Six s and d bosons between the U(5), O(6) and SU(3) limits: the lowest L = 0 level

In the interacting boson model of a nucleus, six bosons occupy one s and five d states. With n_d the number of d bosons, d̃_m = (−1)^m d_(−m) and T_k = [d† × d̃] coupled to rank k,
H = 50 n_d − Q·Q, Q = d†s + s†d̃ − 0.4 (√7/2) T₂,
in units of the quadrupole strength. Bound E, the lowest energy with angular momentum L = 0.

After allowing for any numerical error, bounds are rounded outwards (lower ones down, upper ones up), and gaps come from the printed numbers. In the pair matrices, diagonal elements are rounded down, and the others away from zero.

Q = 0.6 Q′ + 0.4 Q″ mixes generators of O(6) and SU(3), so Q·Q = 0.6 Q′·Q′ + 0.4 Q″·Q″ − 0.42 T₂·T₂. In the labels σ of O(6) and τ of O(5), Q′·Q′ = σ(σ + 4) − τ(τ + 3), while Q″·Q″ = C/2 − 3L(L + 1)/8 with the SU(3) Casimir C = λ² + μ² + λμ + 3λ + 3μ, and T₂·T₂ = [4n_d(n_d + 5) − 4τ(τ + 3) + L(L + 1)]/14. So at L = 0, H = f − 0.6 σ(σ + 4) − 0.2 C, with f = 50.6 n_d + 0.12 n_d² + 0.48 τ(τ + 3), and E is at least the sum of the parts' minima. This L allows τ = 0, 3, 6 with n_d = τ, τ + 2, …, and f is least at n_d = 0, τ = 0. With σ ≤ 6 and C ≤ 12·15 (at λ = 12, μ = 0), E ≥ 0 − 36 − 36 ≥ −72.00. The first two parts both conserve τ, and together are tridiagonal in n_d, since σ(σ + 4) = 6·10 − P†P with P = d̃·d̃ − s². At τ = 0 the diagonal is (−18, 78.88, 186.32, 304.32) and the off-diagonal −0.6·(√300, √336, √108), with no eigenvalue below −19.11. Next, τ = 3 has none below 128.69 and τ = 6 none below 297.84. So E ≥ −19.11 − 36 ≥ −55.11.

H is also a sum over 15 pairs, once one-body terms are shared among 5 partners. On the pair states (s², d²) of spin 0, (sd, d²) of spin 2 and d² of spin 4, the pair Hamiltonian, rounded so that its lowest eigenvalues can only fall, is [−2, −4.4722; −4.4722, 18.928], [6.744, 1.4967; 1.4967, 19.608] and 19.328, with lowest eigenvalues ≥ −2.9157, 6.5721 and 19.328. So E ≥ 15·(−2.9157) ≥ −43.74. Fixing ⟨L·L⟩ = 0 gives −37.23. That optimum is no state, since its unrounded moments give ⟨T₃·T₃⟩ ≈ −0.26.

Squares of one-body operators can't be negative, so they can be subtracted from H first, as can any multiple of L·L, which vanishes in this sector. The best choice, rounded, is O₁†·O₁ + 1.221 T₃·T₃ + 1.7756 L·L, with O₁ = −0.249 d†s + 2.296 s†d̃ + 0.161 (√7/2) T₂. The pair matrices become [−2.1241, −1.9154; −1.9154, 36.4912], [−2.1877, 0.8801; 0.8801, 21.2554] and −2.219, with lowest eigenvalues ≥ −2.2189, −2.2207 and −2.219. So E ≥ 15·(−2.2207) ≥ −33.32. Unrounded, the bound is −33.29. Reoptimized, it falls to −35.04 without the squares of rank 2, while any other one kind can be left out to these digits.

The lowest L = 0 states of the three symmetry limits, and diagonalization (48 states), give upper bounds. The relaxations' moments are uncertified.
source | bound on E | ⟨n_d⟩ | ⟨n_d²⟩ | ⟨Q·Q⟩
U(5) vibrator | ≤ −29.99 | 0 | 0 | 30.00
O(6) γ-soft rotor | ≤ 45.78 | 2.14 | 6.43 | 61.37
SU(3) rotor | ≤ 119.77 | 3.64 | 14.81 | 62.05
diagonalization | ≤ −33.25 | 0.07 | 0.14 | 36.75
with squares (30 ms) | ≥ −33.29 | 0.07 | 0.15 | 36.85
pairs and L·L (20 ms) | ≥ −37.23 | 0.13 | 0.78 | 43.76
So −33.29 ≤ E ≤ −33.25, with the lower bound from the unrounded squares, which aren't printed. Relative to the quadrupole energy 36.75, the gaps are 105% for the separate Casimirs, 59% for the tridiagonal bound, 11% for pairs with ⟨L·L⟩ fixed and 0.11% with squares.

Two lower bounds and the upper bound, for even L up to 8:
L | tridiagonal | with squares | E ≤
0 | −55.11 | −33.29 | −33.25
2 | −7.27 | −22.12 | 10.61
4 | 44.56 | 5.12 | 58.62
6 | 100.25 | 50.85 | 110.67
8 | 159.76 | 113.76 | 166.65
E(2) − E(0) lies between 25.98 and 43.90, and the ratio [E(4) − E(0)]/[E(2) − E(0)] between 1.77 and 3.54.